The minimal polynomial of an Ising–XXZ model on a triangle

Each site has a spin ½ with Pauli matrices X, Y, Z, and a string is a product of these. Without writing a matrix, find the lowest eigenvalue E₀ of
  (a) H = −Z₁Z₂ − Z₁Z₃ − Z₂Z₃ + 3X₂X₃ + 3Y₂Y₃
  (b) H = −2Z₁Z₂ − 2Z₁Z₃ − 2Z₂Z₃ + 3X₁X₃ + 3Y₁Y₃
  (c) H = 2Z₁Z₂ + 2Z₁Z₃ + 2Z₂Z₃ + 3X₁X₃ + 3Y₁Y₃
  (d) H = −Z₁Z₂ − 2Z₁Z₃ − 2Z₂Z₃ + X₁X₂ + Y₁Y₂

(a) In H², only commuting pairs leave cross terms:
  2(−Z₁Z₂)(−Z₁Z₃) = 2Z₂Z₃
  2(−Z₁Z₂)(−Z₂Z₃) = 2Z₁Z₃
  2(−Z₁Z₃)(−Z₂Z₃) = 2Z₁Z₂
  2(−Z₂Z₃)(3X₂X₃) = 6Y₂Y₃
  2(−Z₂Z₃)(3Y₂Y₃) = 6X₂X₃
  2(3X₂X₃)(3Y₂Y₃) = −18Z₂Z₃
Multiplying on,
  H² = 21 − 16Z₂Z₃ + 2Z₁Z₃ + 2Z₁Z₂ + 6Y₂Y₃ + 6X₂X₃
  H³ = 48 − 7Z₁Z₂ − 7Z₁Z₃ − 61Z₂Z₃ + 117X₂X₃ + 117Y₂Y₃
  H⁴ = 777 − 736Z₂Z₃ + 20Z₁Z₃ + 20Z₁Z₂ + 444Y₂Y₃ + 444X₂X₃

Try H⁴ = a + bH + cH² + dH³. Four of the coefficients require
  constant: a + 21c + 48d = 777
  Z₁Z₂: −b + 2c − 7d = 20
  Z₂Z₃: −b − 16c − 61d = −736
  X₂X₃: 3b + 6c + 117d = 444
The only solution is a = −105, b = 64, c = 42, d = 0, and it fits every string. No lower degree works, so the eigenvalues are exactly the roots of x⁴ − 42x² − 64x + 105 = (x − 7)(x − 1)(x + 3)(x + 5). The lowest root is −5.

Dividing out that root leaves q(x) = x³ − 5x² − 17x + 21, with q(E₀) = −144, and the projector on the lowest level is
  q(H)/q(E₀) = (1/4)[1 − Z₂Z₃ − X₂X₃ − Y₂Y₃].
Its trace is 8·(1/4) = 2, the number of ground states, and each coefficient in the bracket is that string's mean over them. As a check, ⟨H⟩ = 1 + 3·(−1) + 3·(−1) = −5.

(b) The cross terms are
  2(−2Z₁Z₂)(−2Z₁Z₃) = 8Z₂Z₃
  2(−2Z₁Z₂)(−2Z₂Z₃) = 8Z₁Z₃
  2(−2Z₁Z₃)(−2Z₂Z₃) = 8Z₁Z₂
  2(−2Z₁Z₃)(3X₁X₃) = 12Y₁Y₃
  2(−2Z₁Z₃)(3Y₁Y₃) = 12X₁X₃
  2(3X₁X₃)(3Y₁Y₃) = −18Z₁Z₃
Multiplying on,
  H² = 30 + 8Z₂Z₃ − 10Z₁Z₃ + 8Z₁Z₂ + 12Y₁Y₃ + 12X₁X₃
  H³ = 60 − 56Z₁Z₂ − 164Z₁Z₃ − 56Z₂Z₃ + 144X₁X₃ + 144Y₁Y₃
  H⁴ = 1416 + 320Z₂Z₃ − 760Z₁Z₃ + 320Z₁Z₂ + 960Y₁Y₃ + 960X₁X₃

Try H⁴ = a + bH + cH² + dH³. Four of the coefficients require
  constant: a + 30c + 60d = 1416
  Z₁Z₂: −2b + 8c − 56d = 320
  Z₁Z₃: −2b − 10c − 164d = −760
  X₁X₃: 3b + 12c + 144d = 960
The only solution is a = −384, b = 80, c = 60, d = 0, which fits every string and gives x⁴ − 60x² − 80x + 384 = (x − 8)(x − 2)(x + 4)(x + 6). The lowest root is −6.

Now q(x) = x³ − 6x² − 24x + 64, with q(E₀) = −224, and
  q(H)/q(E₀) = (1/4)[1 + Z₁Z₃ + Z₁Z₂ + Z₂Z₃].
Its trace is 8·(1/4) = 2. As a check, ⟨H⟩ = −2 − 2 − 2 = −6.

(c) The cross terms are
  2(2Z₁Z₂)(2Z₁Z₃) = 8Z₂Z₃
  2(2Z₁Z₂)(2Z₂Z₃) = 8Z₁Z₃
  2(2Z₁Z₃)(2Z₂Z₃) = 8Z₁Z₂
  2(2Z₁Z₃)(3X₁X₃) = −12Y₁Y₃
  2(2Z₁Z₃)(3Y₁Y₃) = −12X₁X₃
  2(3X₁X₃)(3Y₁Y₃) = −18Z₁Z₃
Multiplying on,
  H² = 30 + 8Z₂Z₃ − 10Z₁Z₃ + 8Z₁Z₂ − 12Y₁Y₃ − 12X₁X₃
  H³ = −60 + 56Z₁Z₂ + 164Z₁Z₃ + 56Z₂Z₃ + 144X₁X₃ + 144Y₁Y₃
  H⁴ = 1416 + 320Z₂Z₃ − 760Z₁Z₃ + 320Z₁Z₂ − 960Y₁Y₃ − 960X₁X₃

Try H⁴ = a + bH + cH² + dH³. Four of the coefficients require
  constant: a + 30c − 60d = 1416
  Z₁Z₂: 2b + 8c + 56d = 320
  Z₁Z₃: 2b − 10c + 164d = −760
  X₁X₃: 3b − 12c + 144d = −960
The only solution is a = −384, b = −80, c = 60, d = 0, which fits every string and gives x⁴ − 60x² + 80x + 384 = (x − 6)(x − 4)(x + 2)(x + 8). The lowest root is −8.

Now q(x) = x³ − 8x² + 4x + 48, with q(E₀) = −1008, and
  q(H)/q(E₀) = (1/4)[1 − Z₁Z₃ − X₁X₃ − Y₁Y₃].
Its trace is 8·(1/4) = 2. As a check, ⟨H⟩ = 2·(−1) + 3·(−1) + 3·(−1) = −8.

(d) The cross terms are
  2(−Z₁Z₂)(−2Z₁Z₃) = 4Z₂Z₃
  2(−Z₁Z₂)(−2Z₂Z₃) = 4Z₁Z₃
  2(−Z₁Z₂)(X₁X₂) = 2Y₁Y₂
  2(−Z₁Z₂)(Y₁Y₂) = 2X₁X₂
  2(−2Z₁Z₃)(−2Z₂Z₃) = 8Z₁Z₂
  2(X₁X₂)(Y₁Y₂) = −2Z₁Z₂
Multiplying on,
  H² = 11 + 4Z₂Z₃ + 4Z₁Z₃ + 2Y₁Y₂ + 2X₁X₂ + 6Z₁Z₂
  H³ = −18 − 31Z₁Z₂ − 38Z₁Z₃ − 38Z₂Z₃ + 7X₁X₂ + 7Y₁Y₂

Try H³ = a + bH + cH². Three of the coefficients require
  constant: a + 11c = −18
  Z₁Z₂: −b + 6c = −31
  Z₁Z₃: −2b + 4c = −38
The only solution is a = 15, b = 13, c = −3, which fits every string and gives x³ + 3x² − 13x − 15 = (x − 3)(x + 1)(x + 5). The lowest root is −5.

Now q(x) = x² − 2x − 3, with q(E₀) = 32, and
  q(H)/q(E₀) = (1/4)[1 + Z₁Z₂ + Z₁Z₃ + Z₂Z₃].
Its trace is 8·(1/4) = 2. As a check, ⟨H⟩ = −1 − 2 − 2 = −5.